Bounding H² instead of H: a multi-spin Ising model in a transverse field on an open chain of four sites

Each site has a spin ½ with Pauli matrices X, Y, Z, and a string is a product of these. Enclose the lowest eigenvalue E₀ of
  (a) H = Z₁Z₂Z₃ + Z₂Z₃Z₄ − 2X₁ − 2X₂ − 2X₃ − 2X₄
  (b) H = −2Z₁Z₂Z₃ − 2Z₂Z₃Z₄ − X₁ − X₂ − X₃ − X₄
  (c) H = −4Z₁Z₂Z₃ − 4Z₂Z₃Z₄ − X₁ − X₂ − X₃ − X₄

Bounds are rounded outwards (lower ones down, upper ones up). Percentages come from the rounded numbers as printed.

(a) A sum Σ aP of mutually anticommuting strings squares to Σ a², so it is at least −√(Σ a²). Splitting the terms into such groups,
  −2X₃ + Z₁Z₂Z₃ ≥ −√(4 + 1) = −√5
  −2X₄ + Z₂Z₃Z₄ ≥ −√(4 + 1) = −√5
  −2X₁ − 2X₂ ≥ −4 (term by term)
and E₀ ≥ −4 − 2√5 ≥ −8.4722.

In H², only commuting pairs leave cross terms:
  2(Z₁Z₂Z₃)(Z₂Z₃Z₄) = 2Z₁Z₄
  2(Z₁Z₂Z₃)(−2X₄) = −4Z₁Z₂Z₃X₄
  2(Z₂Z₃Z₄)(−2X₁) = −4X₁Z₂Z₃Z₄
  2(−2X₁)(−2X₂) = 8X₁X₂
  2(−2X₁)(−2X₃) = 8X₁X₃
  2(−2X₁)(−2X₄) = 8X₁X₄
  2(−2X₂)(−2X₃) = 8X₂X₃
  2(−2X₂)(−2X₄) = 8X₂X₄
  2(−2X₃)(−2X₄) = 8X₃X₄
So H² = 18 + 2Z₁Z₄ − 4Z₁Z₂Z₃X₄ − 4X₁Z₂Z₃Z₄ + 8X₁X₂ + 8X₁X₃ + 8X₁X₄ + 8X₂X₃ + 8X₂X₄ + 8X₃X₄.

Grouping again,
  8X₁X₄ − 4X₁Z₂Z₃Z₄ ≤ √(64 + 16) = 4√5
  8X₃X₄ − 4Z₁Z₂Z₃X₄ + 2Z₁Z₄ ≤ √(64 + 16 + 4) = 2√21
  8X₁X₂ + 8X₁X₃ + 8X₂X₃ + 8X₂X₄ ≤ 32 (term by term)
Thus H² ≤ 50 + 4√5 + 2√21 and E₀ ≥ −8.2529.

For an upper bound, start from the state with X₁ = X₂ = X₃ = X₄ = 1. With c = cos θ and s = sin θ, U = exp(iθG/2) has U†PU = cP + i·sPG if P anticommutes with G. Apply U in turn for
  G = Z₂Z₃Y₄, c₁ = 40/41, s₁ = −9/41
  G = Y₁Z₂Z₃, c₂ = 40/41, s₂ = −9/41
Only products of the fixed strings have nonzero means in the starting state, so ⟨Z₁Z₂Z₃⟩ = s₂ = −9/41, ⟨Z₂Z₃Z₄⟩ = s₁ = −9/41, ⟨X₁⟩ = c₂ = 40/41, ⟨X₂⟩ = ⟨X₃⟩ = c₁c₂ = 1600/1681, ⟨X₄⟩ = c₁ = 40/41. This gives ⟨H⟩ = −9/41 − 9/41 − 2·(40/41) − 2·(1600/1681) − 2·(1600/1681) − 2·(40/41) ≤ −8.1487.

Hence −8.2529 ≤ E₀ ≤ −8.1487, a gap of 1.3% of the trial energy's depth below the spectrum's mean (at 0). Numerically (uncertified) E₀ ≈ −8.1677, so the lower bound has 82% of the slack.

(b) Grouping the terms,
  −X₃ − 2Z₁Z₂Z₃ ≥ −√(1 + 4) = −√5
  −X₄ − 2Z₂Z₃Z₄ ≥ −√(1 + 4) = −√5
  −X₁ − X₂ ≥ −2 (term by term)
and E₀ ≥ −2 − 2√5 ≥ −6.4722.

The cross terms are
  2(−2Z₁Z₂Z₃)(−2Z₂Z₃Z₄) = 8Z₁Z₄
  2(−2Z₁Z₂Z₃)(−X₄) = 4Z₁Z₂Z₃X₄
  2(−2Z₂Z₃Z₄)(−X₁) = 4X₁Z₂Z₃Z₄
  2(−X₁)(−X₂) = 2X₁X₂
  2(−X₁)(−X₃) = 2X₁X₃
  2(−X₁)(−X₄) = 2X₁X₄
  2(−X₂)(−X₃) = 2X₂X₃
  2(−X₂)(−X₄) = 2X₂X₄
  2(−X₃)(−X₄) = 2X₃X₄
So H² = 12 + 8Z₁Z₄ + 4Z₁Z₂Z₃X₄ + 4X₁Z₂Z₃Z₄ + 2X₁X₂ + 2X₁X₃ + 2X₁X₄ + 2X₂X₃ + 2X₂X₄ + 2X₃X₄.

Grouping again,
  2X₁X₄ + 4X₁Z₂Z₃Z₄ ≤ √(4 + 16) = 2√5
  2X₃X₄ + 4Z₁Z₂Z₃X₄ + 8Z₁Z₄ ≤ √(4 + 16 + 64) = 2√21
  2X₁X₂ + 2X₁X₃ + 2X₂X₃ + 2X₂X₄ ≤ 8 (term by term)
Thus H² ≤ 20 + 2√5 + 2√21 and E₀ ≥ −5.7998.

For an upper bound, start from the state with X₁ = X₂ = X₃ = X₄ = 1. Apply U in turn for
  G = Z₂Z₃Y₄, c₁ = 4/5, s₁ = 3/5
  G = Y₁Z₂Z₃, c₂ = 4/5, s₂ = 3/5
Then ⟨Z₁Z₂Z₃⟩ = s₂ = 3/5, ⟨Z₂Z₃Z₄⟩ = s₁ = 3/5, ⟨X₁⟩ = c₂ = 4/5, ⟨X₂⟩ = ⟨X₃⟩ = c₁c₂ = 16/25, ⟨X₄⟩ = c₁ = 4/5. This gives ⟨H⟩ = −2·(3/5) − 2·(3/5) − 4/5 − 16/25 − 16/25 − 4/5 = −5.28.

Hence −5.7998 ≤ E₀ ≤ −5.28, a gap of 9.8% of the trial energy's depth below the spectrum's mean (at 0). Numerically E₀ ≈ −5.3627, so the lower bound has 84% of the slack.

(c) Grouping the terms,
  −X₃ − 4Z₁Z₂Z₃ ≥ −√(1 + 16) = −√17
  −X₄ − 4Z₂Z₃Z₄ ≥ −√(1 + 16) = −√17
  −X₁ − X₂ ≥ −2 (term by term)
and E₀ ≥ −2 − 2√17 ≥ −10.2463.

The cross terms are
  2(−4Z₁Z₂Z₃)(−4Z₂Z₃Z₄) = 32Z₁Z₄
  2(−4Z₁Z₂Z₃)(−X₄) = 8Z₁Z₂Z₃X₄
  2(−4Z₂Z₃Z₄)(−X₁) = 8X₁Z₂Z₃Z₄
  2(−X₁)(−X₂) = 2X₁X₂
  2(−X₁)(−X₃) = 2X₁X₃
  2(−X₁)(−X₄) = 2X₁X₄
  2(−X₂)(−X₃) = 2X₂X₃
  2(−X₂)(−X₄) = 2X₂X₄
  2(−X₃)(−X₄) = 2X₃X₄
So H² = 36 + 32Z₁Z₄ + 8Z₁Z₂Z₃X₄ + 8X₁Z₂Z₃Z₄ + 2X₁X₂ + 2X₁X₃ + 2X₁X₄ + 2X₂X₃ + 2X₂X₄ + 2X₃X₄.

Grouping again,
  2X₁X₄ + 8X₁Z₂Z₃Z₄ ≤ √(4 + 64) = 2√17
  2X₃X₄ + 8Z₁Z₂Z₃X₄ + 32Z₁Z₄ ≤ √(4 + 64 + 1024) = 2√273
  2X₁X₂ + 2X₁X₃ + 2X₂X₃ + 2X₂X₄ ≤ 8 (term by term)
Thus H² ≤ 44 + 2√17 + 2√273 and E₀ ≥ −9.2354.

For an upper bound, take these blocks side by side (unnormalized, with Z = 1 on ↑):
  |↑⟩ + 7|↓⟩ on site 1, with ⟨X₁⟩ = 7/25, ⟨Z₁⟩ = −24/25
  |↑↑⟩ + 7|↑↓⟩ + 7|↓↑⟩ + |↓↓⟩ on sites 2 and 3, with ⟨X₂⟩ = ⟨X₃⟩ = 7/25, ⟨Z₂Z₃⟩ = −24/25
  |↑⟩ + 7|↓⟩ on site 4, with ⟨X₄⟩ = 7/25, ⟨Z₄⟩ = −24/25
A term's mean is the product of its parts' means in the blocks. This gives ⟨H⟩ = −4·(−24/25)·(−24/25) − 4·(−24/25)·(−24/25) − 7/25 − 7/25 − 7/25 − 7/25 = −8.4928.

Hence −9.2354 ≤ E₀ ≤ −8.4928, a gap of 8.7% of the trial energy's depth below the spectrum's mean (at 0). Numerically E₀ ≈ −8.6264, so the lower bound has 82% of the slack.